H₆⁵⁺ as a ladder: a two-sided bound from Temple's inequality, with the next level bounded by Sturmians

An electron moves around these fixed nuclei, with positions (x, y, z) in bohr:
  1: charge 1 at (1, 0.5, 0)
  2: charge 1 at (1, −0.5, 0)
  3: charge 1 at (0, 0.5, 0)
  4: charge 1 at (0, −0.5, 0)
  5: charge 1 at (−1, 0.5, 0)
  6: charge 1 at (−1, −0.5, 0)
E is the ground-state energy. In atomic units, without the constant repulsion between the nuclei, H = −∇²/2 + V, where V is the sum over the nuclei of −(charge)/(distance from the nucleus). Write Δ for ∇².
A variational calculation with many Gaussians gives E ≈ −4.8933 (computed). It guides the search, but the proof does not rely on it. The task is to bound E from both sides, without a basis set. Proved bounds are rounded outwards at each step, and the window comes from the printed bounds.

Let E₁ be the next level among states that are even in x, y and z, as the lowest one is. On these states (H − E)(H − E₁) ≥ 0, as no level lies between. For a trial state with mean ⟨H⟩ < E₁ and variance σ² = ⟨H²⟩ − ⟨H⟩², that gives
  ⟨H⟩ − σ²/(E₁ − ⟨H⟩) ≤ E ≤ ⟨H⟩ (Temple's inequality).
E₁ may be replaced by a proved lower bound that is still above ⟨H⟩, but not by a variational estimate, which is too high. So first bound E₁ from below.

Let T = (k² − ∇²)/2. By the Birman–Schwinger principle, H has as many levels below −k²/2 as −kT⁻¹V has eigenvalues above k. For one nucleus of charge Z, that operator's eigenvalues are Z/n, and its eigenfunctions are the Sturmians of shell n, which are hydrogen-like orbitals that all have the exponent k. Keep the shells n ≤ N on each nucleus, and raise its other eigenvalues to Z/(N + 1). In the inner product ⟨f|T|g⟩, that gives
  −kT⁻¹V ≤ C + F,
where the number C is the sum of Z/(N + 1) over the nuclei, and F is the sum of Z(1/n − 1/(N + 1)) times the projection on each shell that is kept. F has finite rank, so its eigenvalues are those of a small matrix of the Sturmians' overlaps. These are polynomials times exponentials, such as (1 + kR) exp(−kR) for two 1s Sturmians a distance R apart. If C plus F's second largest eigenvalue on these states is at most k, then E₁ ≥ −k²/2. Each step tries one more shell on each group of nuclei, up to N = 3, and keeps the best if it gains enough. Here are the smallest such k, rounded up, as shells are added, where N is listed for the groups of nuclei {1, 2, 5, 6} and {3, 4}:
  N | size of the matrix | C | k | F's two largest eigenvalues | −k²/2, rounded down
  1, 1 | 2 | 3.000 | 3.45 | 0.705, 0.442 | −6.0
  2, 1 | 5 | 2.333 | 2.9 | 1.123, 0.560 | −4.3 (kept)
  1, 2 | 4 | 2.667 | 3.18 | 0.970, 0.506 | −5.1
  3, 1 | 11 | 2.000 | 2.7 | 1.476, 0.694 | −3.7
  2, 2 | 7 | 2.000 | 2.62 | 1.517, 0.620 | −3.5 (kept)
  3, 2 | 13 | 1.667 | 2.4 | 1.947, 0.732 | −2.9 (kept)
  2, 3 | 11 | 1.833 | 2.56 | 1.712, 0.723 | −3.3
  3, 3 | 17 | 1.500 | 2.35 | 2.144, 0.843 | −2.8 (kept)
At k = 2.35, the condition was verified in interval arithmetic, which proves E₁ ≥ −2.8.

Terms that are alike share a coefficient, and are written as sums:
  Σ is over all the nuclei
  Σ_A is over nuclei 1, 2, 5 and 6
  Σ_K is over the pairs (1, 2) and (5, 6), 1.0 apart
  Σ_L is over the pairs (1, 3), (2, 4), (5, 3) and (6, 4), 1.0 apart
  Σ_M is over the pair (3, 4), 1.0 apart
  Σ_N is over the pairs (1, 4), (2, 3), (5, 4) and (6, 3), 1.4 apart
  Σ_U is over the triples (1, 3, 4), (2, 4, 3), (5, 3, 4) and (6, 4, 3)
Inside a sum, a, b and d are the electron's distances from the first, second and third nucleus. So |∇a| = 1 and Δa = 2/a, and c = ∇a·∇b is the cosine of the angle between the directions to the two nuclei. Also r² = x² + y² + z².

Now take ψ = P, with P a combination of Slater-like functions, so that Hψ = VP − ΔP/2. The variance is the mean square of Hψ/ψ − ⟨H⟩, the deviation of the local energy. The tables of regions show where that is large, but do not steer the search. Each round scans a fixed list of functions, with exponents and constants sized from the variational calculation, skipping any that are nearly combinations of those in use. Of the candidates that do not raise ⟨H⟩ too far, it keeps the one that gives the least σ². The others shown are sampled afterwards, favouring a low σ² or ⟨H⟩ but leaving out near-ties with the one kept. These rounds are only computed, and the last state is then treated rigorously.

Using the computed E, draw an exponent at random near 0.9√(−2E), and round it. Start with equal orbitals on all the nuclei, P = Σ(exp(−2.7a)).
Then ⟨H⟩ ≈ −4.53 and σ² ≈ 7.6. Temple's correction is about 7.6/1.7 ≈ 4.5.

Round 1. The variance comes from these regions:
  region | probability | share of σ² | mean deviation there
  within 0.3 of nucleus 1, 2, 5 or 6 | 11% | 64% | 4
  within 0.3 of nucleus 3 or 4 | 7% | 23% | 2
  in between | 76% | 13% | −0.7
  over 1 from every nucleus | 6% | under 0.5% | −0.6
Some of the candidates have these Laplacians:
  f = Σ_N(ab exp(−2a − 2b)), Δf = Σ_N((2a/b + 2b/a − 8a − 8b + 2c + 8ab − 4ac − 4bc + 8abc) exp(−2a − 2b)).
  f = Σ_L((a − b) exp(−2.7a)), Δf = Σ_L((2/a − 5.4(a − b)/a − 2/b + 5.4(c − 1) + 7.29(a − b)) exp(−2.7a)).
  f = Σ_K((a − b) exp(−2.7a) + (b − a) exp(−2.7b)), Δf = Σ_K((2/a − 5.4(a − b)/a − 2/b + 5.4(c − 1) + 7.29(a − b)) exp(−2.7a) + (−2/a + 2/b − 5.4(b − a)/b + 5.4(c − 1) + 7.29(b − a)) exp(−2.7b)).
  f = Σ_M((a + b) exp(−1.35a − 1.35b)), Δf = Σ_M((2/a − 2.7(a + b)/a + 2/b − 2.7(a + b)/b − 5.4(1 + c) + 3.645(1 + c)(a + b)) exp(−1.35a − 1.35b)).
With the coefficients that minimize σ² for each of the 90 candidates, the results include:
  function | its coefficient | ⟨H⟩ | σ²
  Σ_N(ab exp(−2a − 2b)) | 10 | −4.831 | 0.446
  Σ_L((a − b) exp(−2.7a)) | 0.59 | −4.781 | 2.86
  Σ_K((a − b) exp(−2.7a) + (b − a) exp(−2.7b)) | 0.54 | −4.709 | 3.44
  Σ_M((a + b) exp(−1.35a − 1.35b)) | 9.9 | −4.840 | 0.287
Keep Σ_M((a + b) exp(−1.35a − 1.35b)). Rounded, P = Σ(exp(−2.7a)) + 10 Σ_M((a + b) exp(−1.35a − 1.35b)).
Then ⟨H⟩ ≈ −4.84 and σ² ≈ 0.29. Temple's correction is about 0.29/2.0 ≈ 0.15.

Round 2. The variance comes from these regions:
  region | probability | share of σ² | mean deviation there
  within 0.3 of nucleus 1, 2, 5 or 6 | 4% | 13% | −0.2
  within 0.3 of nucleus 3 or 4 | 6% | 13% | −0.4
  in between | 78% | 57% | −0.06
  over 1 from every nucleus | 12% | 17% | 0.6
Some of the candidates have these Laplacians:
  f = r² exp(−2.7√(0.5 + r²)), Δf = (6 + 7.29r⁴/(0.5 + r²) + 2.7r⁴/((0.5 + r²)√(0.5 + r²)) − 18.9r²/√(0.5 + r²)) exp(−2.7√(0.5 + r²)).
  f = Σ_M(exp(−2a − 2b)), Δf = Σ_M((−4/a − 4/b + 8 + 8c) exp(−2a − 2b)).
  f = Σ_L(exp(−2.7a)/(2 + b)), Δf = Σ_L((−5.4/(a(2 + b)) + 7.29/(2 + b) − 2/(b(2 + b)²) + 5.4c/(2 + b)² + 2/(2 + b)³) exp(−2.7a)).
  f = Σ_N(exp(−2.7b)/(1 + a)), Δf = Σ_N((−5.4/(b(1 + a)) + 7.29/(1 + a) − 2/(a(1 + a)²) + 5.4c/(1 + a)² + 2/(1 + a)³) exp(−2.7b)).
  f = Σ_N((a − b)² exp(−1.35a − 1.35b)), Δf = Σ_N((4(a − b)/a − 2.7(a − b)²/a − 4(a − b)/b − 2.7(a − b)²/b + 4(1 − c) + 3.645(1 + c)(a − b)²) exp(−1.35a − 1.35b)).
  f = Σ_M(exp(−1.35a − 1.35b)), Δf = Σ_M((−2.7/a − 2.7/b + 3.645(1 + c)) exp(−1.35a − 1.35b)).
  f = z² exp(−4√(0.5 + r²)), Δf = (2 + 16r²z²/(0.5 + r²) + 4r²z²/((0.5 + r²)√(0.5 + r²)) − 28z²/√(0.5 + r²)) exp(−4√(0.5 + r²)).
With the coefficients that minimize σ² for each of the 89 candidates, the results include:
  function | its coefficient | ⟨H⟩ | σ²
  r² exp(−2.7√(0.5 + r²)) | −6.2 | −4.866 | 0.219
  Σ_M(exp(−2a − 2b)) | 5.8 | −4.851 | 0.195
  Σ_L(exp(−2.7a)/(2 + b)) | −0.53 | −4.839 | 0.280
  Σ_N(exp(−2.7b)/(1 + a)) | 0.60 | −4.842 | 0.257
  Σ_N((a − b)² exp(−1.35a − 1.35b)) | no gain (meaning under about 1%)
  Σ_M(exp(−1.35a − 1.35b)) | 5.0 | −4.855 | 0.188
  z² exp(−4√(0.5 + r²)) | −40 | −4.856 | 0.195
Keep Σ_M(exp(−1.35a − 1.35b)). Rounded, P = Σ(exp(−2.7a)) + 10 Σ_M((a + b) exp(−1.35a − 1.35b)) + 5 Σ_M(exp(−1.35a − 1.35b)).
Then ⟨H⟩ ≈ −4.853 and σ² ≈ 0.19. Temple's correction is about 0.19/2.1 ≈ 0.090.

Round 3. The variance comes from these regions:
  region | probability | share of σ² | mean deviation there
  within 0.3 of nucleus 1, 2, 5 or 6 | 3% | 17% | −0.7
  within 0.3 of nucleus 3 or 4 | 8% | 3% | 0.14
  in between | 78% | 64% | −0.06
  over 1 from every nucleus | 11% | 16% | 0.5
Some of the candidates have these Laplacians:
  f = Σ_N(exp(−2.16a − 0.54b)), Δf = Σ_N((−4.32/a − 1.08/b + 0.2916(17 + 8c)) exp(−2.16a − 0.54b)).
  f = Σ_L(a exp(−2.7b)), Δf = Σ_L((2/a − 5.4a/b + 7.29a − 5.4c) exp(−2.7b)).
  f = Σ_N(ab exp(−1.35a − 1.35b)), Δf = Σ_N((2a/b + 2b/a − 2.7a(2 + c) − 2.7b(2 + c) + 2c + 3.645ab(1 + c)) exp(−1.35a − 1.35b)).
  f = Σ_N((a + b) exp(−1.35a − 1.35b)), Δf = Σ_N((2/a − 2.7(a + b)/a + 2/b − 2.7(a + b)/b − 5.4(1 + c) + 3.645(1 + c)(a + b)) exp(−1.35a − 1.35b)).
  f = Σ_A(a² exp(−2.7a)), Δf = Σ_A((6 − 16.2a + 7.29a²) exp(−2.7a)).
With the coefficients that minimize σ² for each of the 88 candidates, the results include:
  function | its coefficient | ⟨H⟩ | σ²
  Σ_N(exp(−2.16a − 0.54b)) | 7.9 | −4.880 | 0.0959
  Σ_L(a exp(−2.7b)) | −0.24 | −4.862 | 0.169
  Σ_N(ab exp(−2a − 2b)) | 8.4 | −4.883 | 0.104
  Σ_N(ab exp(−1.35a − 1.35b)) | −0.44 | −4.856 | 0.185
  Σ_N((a + b) exp(−1.35a − 1.35b)) | 2.2 | −4.860 | 0.153
  Σ_A(a² exp(−2.7a)) | −0.64 | −4.856 | 0.175
Keep Σ_N(exp(−2.16a − 0.54b)). Rounded, P = Σ(exp(−2.7a)) + 24 Σ_M((a + b) exp(−1.35a − 1.35b)) + 30 Σ_M(exp(−1.35a − 1.35b)) + 8 Σ_N(exp(−2.16a − 0.54b)).
Then ⟨H⟩ ≈ −4.880 and σ² ≈ 0.097. Temple's correction is about 0.097/2.1 ≈ 0.046.

Round 4. The variance comes from these regions:
  region | probability | share of σ² | mean deviation there
  within 0.3 of nucleus 1, 2, 5 or 6 | 4% | 19% | −0.1
  within 0.3 of nucleus 3 or 4 | 7% | 8% | −0.09
  in between | 80% | 59% | −0.03
  over 1 from every nucleus | 9% | 14% | 0.36
Some of the candidates have these Laplacians:
  f = Σ_L(b² exp(−2.7a)), Δf = Σ_L((6 − 5.4b²/a + 7.29b² − 10.8bc) exp(−2.7a)).
  f = Σ_N(exp(−5a − 5b)), Δf = Σ_N((−10/a − 10/b + 50 + 50c) exp(−5a − 5b)).
  f = Σ_L(exp(−0.54a − 2.16b)), Δf = Σ_L((−1.08/a − 4.32/b + 0.2916(17 + 8c)) exp(−0.54a − 2.16b)).
  f = Σ_L(exp(−2.7b)/(1 + a)), Δf = Σ_L((−5.4/(b(1 + a)) + 7.29/(1 + a) − 2/(a(1 + a)²) + 5.4c/(1 + a)² + 2/(1 + a)³) exp(−2.7b)).
  f = Σ_A(a² exp(−4a)), Δf = Σ_A((6 − 24a + 16a²) exp(−4a)).
With the coefficients that minimize σ² for each of the 87 candidates, the results include:
  function | its coefficient | ⟨H⟩ | σ²
  Σ_L(b² exp(−2.7a)) | −0.64 | −4.8802 | 0.0698
  Σ_N(exp(−5a − 5b)) | 110 | −4.8797 | 0.0940
  Σ_L(exp(−0.54a − 2.16b)) | −2.0 | −4.8916 | 0.00962
  Σ_L(exp(−2.7b)/(1 + a)) | −1.9 | −4.8895 | 0.0188
  Σ_A(a² exp(−4a)) | 5.0 | −4.8816 | 0.0841
Keep Σ_L(exp(−0.54a − 2.16b)). Rounded, P = Σ(exp(−2.7a)) − 4 Σ_M((a + b) exp(−1.35a − 1.35b)) − 5.3 Σ_M(exp(−1.35a − 1.35b)) − 5.2 Σ_N(exp(−2.16a − 0.54b)) − 2 Σ_L(exp(−0.54a − 2.16b)).
Then ⟨H⟩ ≈ −4.8916 and σ² ≈ 0.0098. Temple's correction is about 0.0098/2.1 ≈ 0.0047.

Round 5. The variance comes from these regions:
  region | probability | share of σ² | mean deviation there
  within 0.3 of nucleus 1, 2, 5 or 6 | 4% | 27% | 0.04
  within 0.3 of nucleus 3 or 4 | 7% | 2% | 0.003
  in between | 80% | 27% | −0.02
  over 1 from every nucleus | 9% | 44% | 0.20
Some of the candidates have these Laplacians:
  f = Σ_N(exp(−2.7a − 1.35b)), Δf = Σ_N((−5.4/a − 2.7/b + 1.8225(5 + 4c)) exp(−2.7a − 1.35b)).
With the coefficients that minimize σ² for each of the 86 candidates, the results include:
  function | its coefficient | ⟨H⟩ | σ²
  z² exp(−4√(0.5 + r²)) | 2.7 | −4.89163 | 0.00944
  Σ_U(abd exp(−0.9a − 0.9b − 0.9d)) | 0.23 | −4.89277 | 0.00562
  Σ_N(ab exp(−1.35a − 1.35b)) | 0.41 | −4.89242 | 0.00748
  Σ_N(ab exp(−2a − 2b)) | −9.8 | −4.89248 | 0.00353
  Σ_N(exp(−2.7a − 1.35b)) | 0.86 | −4.89150 | 0.00862
Keep Σ_N(ab exp(−2a − 2b)). Rounded, P = Σ(exp(−2.7a)) − 3.6 Σ_M((a + b) exp(−1.35a − 1.35b)) − 9 Σ_M(exp(−1.35a − 1.35b)) − 8 Σ_N(exp(−2.16a − 0.54b)) − 3.7 Σ_L(exp(−0.54a − 2.16b)) − 10 Σ_N(ab exp(−2a − 2b)).
Then ⟨H⟩ ≈ −4.8925 and σ² ≈ 0.0036. Temple's correction is about 0.0036/2.1 ≈ 0.0017.
One more round still finds a gain, but only five rounds were planned, so stop here.

For the last state kept, integration with interval arithmetic on boxes, with separate bounds at the nuclei and far away, gives −4.89259 ≤ ⟨H⟩ ≤ −4.89231 and σ² ≤ 0.00358. Temple's correction is at most 0.00358/2.09 ≤ 0.00172, which proves −4.89431 ≤ E ≤ −4.89231, a window of 0.0020.